A sum of squares for the transverse-field Ising model on a graph of five sites and seven bonds

Each site has a spin ½ with Pauli matrices X, Y, Z, and a string is a product of these. Enclose the lowest eigenvalue E₀ of
  (a) H = 2Z₁Z₂ + 2Z₁Z₃ + 3Z₁Z₄ + 2Z₂Z₃ + 3Z₂Z₄ + 3Z₃Z₄ + 2Z₄Z₅ − X₁ − X₂ − X₃ − 2X₄ − 4X₅
  (b) H = −Z₁Z₂ − Z₁Z₃ − Z₁Z₄ − Z₂Z₃ − Z₂Z₄ − Z₃Z₄ − Z₄Z₅ − 2X₁ − 2X₂ − 2X₃ − 2X₄ − 2X₅

Bounds are rounded outwards (lower ones down, upper ones up). Unless stated otherwise, percentages come from the rounded numbers as printed.

(a) Giving each term its own lowest eigenvalue, E₀ ≥ −26. The aim is to write the energy as a constant plus squares A†A, whose means cannot be negative. H is unchanged by the site permutations (1 2 3) and (1 2). Average the ground state over the group that these generate, and write ≃ between operators that then have equal means. Then H ≃ 6Z₁Z₂ + 9Z₁Z₄ + 2Z₄Z₅ − 3X₁ − 2X₄ − 4X₅. In A†A, two strings with real coefficients leave a cross term only if they commute, and a relative factor i reverses that. Take
  A₁ = 12 + 4Z₁Z₃ + 6Z₂Z₃ + 7Z₃Z₄ − 9X₃
    A₁² = 326 + 96Z₁Z₃ + 144Z₂Z₃ + 168Z₃Z₄ − 216X₃ + 48Z₁Z₂ + 56Z₁Z₄ + 84Z₂Z₄ ≃ 326 + 288Z₁Z₂ + 308Z₁Z₄ − 216X₁
  A₂ = 5 + 3Z₁Z₂ + 3Z₁Z₄ + 3Z₂Z₄ − 4X₄ + 2iZ₃Y₄ + 2iZ₄Y₅
    A₂†A₂ = 76 + 48Z₁Z₂ + 48Z₁Z₄ + 48Z₂Z₄ − 40X₄ − 24Z₁Z₂X₄ + 12Z₁Z₃X₄ + 12Z₂Z₃X₄ + 16Z₃Z₄ − 16Y₄Y₅ ≃ 76 + 48Z₁Z₂ + 112Z₁Z₄ − 40X₄ − 16Y₄Y₅
  A₃ = 3Z₄ + 6Z₅ − iY₄ − 6iY₅
    A₃†A₃ = 82 + 36Z₄Z₅ − 6X₄ − 72X₅ + 12Y₄Y₅
Let W = A₁² + 3A₂†A₂ + 4A₃†A₃, and compare it with the energy term by term:
operator | coefficient in W | in 72H
Z₁Z₂ | 288 + 3·48 = 432 | 432
Z₁Z₄ | 308 + 3·112 = 644 | 648
Z₄Z₅ | 4·36 = 144 | 144
X₁ | −216 | −216
X₄ | 3·(−40) + 4·(−6) = −144 | −144
X₅ | 4·(−72) = −288 | −288
Y₄Y₅ | 3·(−16) + 4·12 = 0 | 0
1 | 326 + 3·76 + 4·82 = 882 | 0
So 72H ≃ W − 882 + 4Z₁Z₄. As ⟨W⟩ ≥ 0 and no string's mean exceeds 1 in size, E₀ ≥ (−882 − 4)/72 = −443/36 ≥ −12.3056.

For an upper bound, start from the state with X₁ = X₂ = X₃ = X₄ = X₅ = 1. With c = cos θ and s = sin θ, U = exp(iθG/2) has U†PU = cP + i·sPG if P anticommutes with G. Apply U in turn for
  G = Z₃Y₄, c₁ = 21/29, s₁ = −20/29
  G = Z₁Y₂, c₂ = 21/29, s₂ = −20/29
  G = Z₄Y₅, c₃ = 12/13, s₃ = −5/13
  G = Y₂Z₄, c₄ = 12/13, s₄ = −5/13
Only products of the fixed strings have nonzero means in the starting state, so ⟨Z₁Z₂⟩ = s₂c₄ = −240/377, ⟨Z₁Z₃⟩ = ⟨Z₁Z₄⟩ = 0, ⟨Z₂Z₃⟩ = s₁c₂s₄ = 2100/10933, ⟨Z₂Z₄⟩ = c₂s₄ = −105/377, ⟨Z₃Z₄⟩ = s₁ = −20/29, ⟨Z₄Z₅⟩ = s₃ = −5/13, ⟨X₁⟩ = c₂ = 21/29, ⟨X₂⟩ = c₂c₄ = 252/377, ⟨X₃⟩ = c₁ = 21/29, ⟨X₄⟩ = c₁c₃c₄ = 3024/4901, ⟨X₅⟩ = c₃ = 12/13. This gives ⟨H⟩ = 2·(−240/377) + 2·(2100/10933) + 3·(−105/377) + 3·(−20/29) + 2·(−5/13) − 21/29 − 252/377 − 21/29 − 2·(3024/4901) − 4·(12/13) ≤ −11.6058.

Hence −12.3056 ≤ E₀ ≤ −11.6058, a gap of 6.0% of the trial energy's depth below the spectrum's mean (at 0). Numerically (uncertified) E₀ ≈ −11.9894, so the upper bound has 55% of the slack. Of the unrounded lower bound's slack in the ground state, in shares rounded to add up, the squares in turn hold 36%, 42%, 10%, and the leftover terms 12%.

(b) Term by term, E₀ ≥ −17. Average as before. Then H ≃ −3Z₁Z₂ − 3Z₁Z₄ − Z₄Z₅ − 6X₁ − 2X₄ − 2X₅. Take
  A₁ = 6 + Z₁Z₃ − Z₁Z₄ − 2Z₃Z₄ − 6X₄ − 2iZ₂Y₄ − iZ₄Y₅
    A₁†A₁ = 83 + 16Z₁Z₃ − 16Z₁Z₄ − 26Z₃Z₄ − 72X₄ − 12Z₁Z₃X₄ + 4Z₁Z₂X₄ + 8Z₂Z₃X₄ − 24Z₂Z₄ + 12Y₄Y₅ ≃ 83 + 16Z₁Z₂ − 66Z₁Z₄ − 72X₄ + 12Y₄Y₅
  A₂ = 3 + 4Z₁Z₄ − 8Z₂Z₄ − X₁ − 2iY₁Z₂ − 2iZ₂Y₃ − 2iY₁Z₄ + 6iY₂Z₄ + 2iY₃Z₄
    A₂†A₂ = 142 + 20Z₁Z₄ − 48Z₂Z₄ − 22X₁ − 68Z₁Z₂ − 96X₂ − 24Y₁Y₂ + 24Y₂Y₃ ≃ 142 − 28Z₁Z₄ − 118X₁ − 68Z₁Z₂
  A₃ = 10 − 6Z₄Z₅ − 9X₅ + 2iY₄Z₅
    A₃†A₃ = 221 − 120Z₄Z₅ − 180X₅ − 24X₄ − 36Y₄Y₅
Let W = 3A₁†A₁ + 6A₂†A₂ + A₃†A₃:
operator | in W | in 120H
Z₁Z₂ | 3·16 + 6·(−68) = −360 | −360
Z₁Z₄ | 3·(−66) + 6·(−28) = −366 | −360
Z₄Z₅ | −120 | −120
X₁ | 6·(−118) = −708 | −720
X₄ | 3·(−72) − 24 = −240 | −240
X₅ | −180 | −240
Y₄Y₅ | 3·12 − 36 = 0 | 0
1 | 3·83 + 6·142 + 221 = 1322 | 0
So 120H ≃ W − 1322 + 6Z₁Z₄ − 12X₁ − 60X₅. Thus E₀ ≥ (−1322 − 6 − 12 − 60)/120 = −35/3 ≥ −11.6667.

For an upper bound, take these blocks side by side (unnormalized, with Z = 1 on ↑):
  5|↑⟩ + 2|↓⟩ on site 1, with ⟨X₁⟩ = 20/29, ⟨Z₁⟩ = 21/29
  6|↑↑↑⟩ + 2|↑↑↓⟩ + 2|↑↓↑⟩ + |↑↓↓⟩ + 2|↓↑↑⟩ + |↓↑↓⟩ + |↓↓↑⟩ + |↓↓↓⟩ on sites 2, 3 and 4, with ⟨X₂⟩ = ⟨X₃⟩ = ⟨X₄⟩ = 17/26, ⟨Z₂⟩ = ⟨Z₃⟩ = ⟨Z₄⟩ = 19/26, ⟨Z₂Z₃⟩ = ⟨Z₂Z₄⟩ = ⟨Z₃Z₄⟩ = 8/13
  3|↑⟩ + 2|↓⟩ on site 5, with ⟨X₅⟩ = 12/13, ⟨Z₅⟩ = 5/13
A term's mean is the product of its parts' means in the blocks. This gives ⟨H⟩ = −(21/29)·(19/26) − (21/29)·(19/26) − (21/29)·(19/26) − 8/13 − 8/13 − 8/13 − (19/26)·(5/13) − 2·(20/29) − 2·(17/26) − 2·(17/26) − 2·(17/26) − 2·(12/13) ≤ −10.8632.

Hence −11.6667 ≤ E₀ ≤ −10.8632, a gap of 7.4% of the trial energy's depth below the spectrum's mean (at 0). Numerically E₀ ≈ −11.3806, so the upper bound has 64% of the slack. The squares hold 12%, 39%, 7%, and the leftover terms 42%.